Freezing one spin at a time: a lower bound for a C₁₄H₁₂ dication with two hexagons in the Hubbard model

The neutral parent is C₁₄H₁₂, with the SMILES [CH2]c1cc([CH2])cc(-c2ccccc2)c1. Its 14 carbons, numbered in that order, have one π orbital each, and the 15 bonds are 1–2–3–4–5, 6–7–…–13, 2–14, 4–6, 7–14 and 8–13. The Hamiltonian is H = −t Σ hᵢⱼ + U Σ nᵢ↑nᵢ↓, where hᵢⱼ = Σσ (c†ᵢσ cⱼσ + h.c.) hops along a bond. Here t = 1 and U = 1, so energies are in units of t.

We bound E₀, the lowest energy of this finite lattice model with 12 π electrons, from below using only 14×14 matrices.

Bounds are rounded outwards (lower ones down, upper ones up), unless marked “about”. Gaps and percentages come from the printed numbers.

The Hückel levels are ±2.334, ±2, ±1.414 (twice), ±1, ±0.742 and 0 (twice), so 12 free electrons close a shell below a gap of 0.742. Minimizing the one-body part and the interaction separately gives about −17.81. From above, the best determinant found gives −15.1020 and a matrix-product state of bond dimension 200 gives E₀ ≤ −15.3065, a correlation energy of 0.2045.

Every multiplet has a state with six electrons of each spin. Write H = H↑ + H↓, where H↑ has the up spins' one-body terms and half of the interaction. The down electrons don't move in H↑ (a Falicov–Kimball model), so its minimum is found by freezing them on six atoms, raising those by 0.5, and filling the lowest six levels. H↓ has the same minimum. There are 3,003 patterns, in 1,019 symmetry classes, and all were bounded in interval arithmetic in 0.1 s. These are the lowest eight and the highest two. A bond is cut if just one of its ends holds a frozen electron.

frozen on | equivalent patterns | bonds cut | moving electrons there | energy ≥
{1, 3, 5, 6, 10, 14} | 2 | 10 | 1.63 | −7.9974
{1, 3, 5, 6, 8, 14} | 1 | 11 | 1.64 | −7.9972
{1, 3, 5, 6, 11, 14} | 1 | 10 | 1.65 | −7.9924
{1, 3, 5, 6, 9, 14} | 2 | 10 | 1.65 | −7.9922
{1, 2, 3, 5, 6, 14} | 2 | 5 | 1.81 | −7.9528
{1, 3, 5, 6, 10, 12} | 2 | 10 | 1.70 | −7.9516
{1, 3, 5, 6, 7, 14} | 1 | 7 | 1.81 | −7.9515
{1, 3, 5, 6, 8, 10} | 4 | 11 | 1.71 | −7.9497
{2, 8, 9, 10, 12, 13} | 2 | 6 | 2.81 | −7.4522
{8, 9, 10, 11, 12, 13} | 1 | 1 | 2.97 | −7.4132

With {1, 3, 5, 6, 10, 14} frozen, the filled levels are −2.207, −1.845, −1.299, −1.186, −0.872 and −0.589, and the next is 0.500. Before rounding, the filled levels add up to the table's first energy, so E₀ ≥ 2×(−7.9974) = −15.9948. That closes 73% of the distance from −17.81 to the upper bound and leaves 337% of the correlation energy.

Nothing yet makes the frozen and the moving electrons share one density, as the two spins do at Sᶻ = 0 in any multiplet. Adding Σ wᵢ(nᵢ↑ − nᵢ↓) to H↑ and subtracting it from H↓ leaves H unchanged, and keeps the halves mirror images. A moving electron now pays wᵢ and a frozen one −wᵢ. The table gives mean densities per spin and atom for the pattern above, each rounded on its own, and tuned values of w, with w₁ = 0.

equivalent atoms | frozen | moving | trial state | w
1, 5 | 1 | 0.17 | 0.25 | 0
2, 4 | 0 | 0.58 | 0.47 | 0.13
3 | 1 | 0.28 | 0.33 | 0.05
6, 14 | 1 | 0.31 | 0.38 | 0.07
7 | 0 | 0.58 | 0.48 | 0.12
8 | 0 | 0.49 | 0.50 | 0.12
9, 13 | 0 | 0.55 | 0.50 | 0.12
10, 12 | 1/2 | 0.45 | 0.50 | 0.12
11 | 0 | 0.55 | 0.50 | 0.12

lowest patterns now | bonds cut | filled levels' sum ≥ | Σw over the pattern | energy ≥
{1, 5, 7, 9, 11, 13} | 11 | −7.2184 | 0.48 | −7.6984
{2, 5, 6, 9, 11, 13} | 12 | −7.1373 | 0.56 | −7.6973
{2, 3, 6, 9, 11, 13} | 11 | −7.0864 | 0.61 | −7.6964
{1, 4, 7, 9, 11, 13} | 13 | −7.0861 | 0.61 | −7.6961
{1, 2, 5, 9, 11, 13} | 9 | −7.2060 | 0.49 | −7.6960
{3, 6, 8, 10, 12, 14} | 13 | −7.1445 | 0.55 | −7.6945

So E₀ ≥ 2×(−7.6984) = −15.3968, and the gap shrinks by 87%, to 44% of the correlation energy. For other U and electron numbers N the same steps give:

U | N | a lowest pattern at w = 0 | bonds cut | E₀ ≥ | with tuned w | E₀ ≤ (determinant)
−4 | 12 | {2, 4, 7, 9, 11, 13} | 15 | −33.799 | −33.290 | −30.933
0.5 | 12 | {1, 3, 5, 6, 10, 14} | 10 | −16.857 | −16.527 | −16.450
2 | 12 | {1, 3, 5, 6, 10, 14} | 10 | −14.529 | −13.542 | −12.424
4 | 12 | {1, 3, 5, 6, 10, 14} | 10 | −12.426 | −11.341 | −8.530
8 | 12 | {1, 3, 5, 6, 10, 14} | 10 | −10.147 | −9.217 | −5.750
16 | 12 | {1, 3, 5, 6, 10, 14} | 10 | −8.373 | −7.894 | −4.633
1 | 10 | {1, 3, 5, 6, 14} | 8 | −15.248 | −14.736 | −14.415
1 | 14 | {1, 3, 4, 7, 9, 11, 13} | 13 | −14.948 | −14.948 | −14.570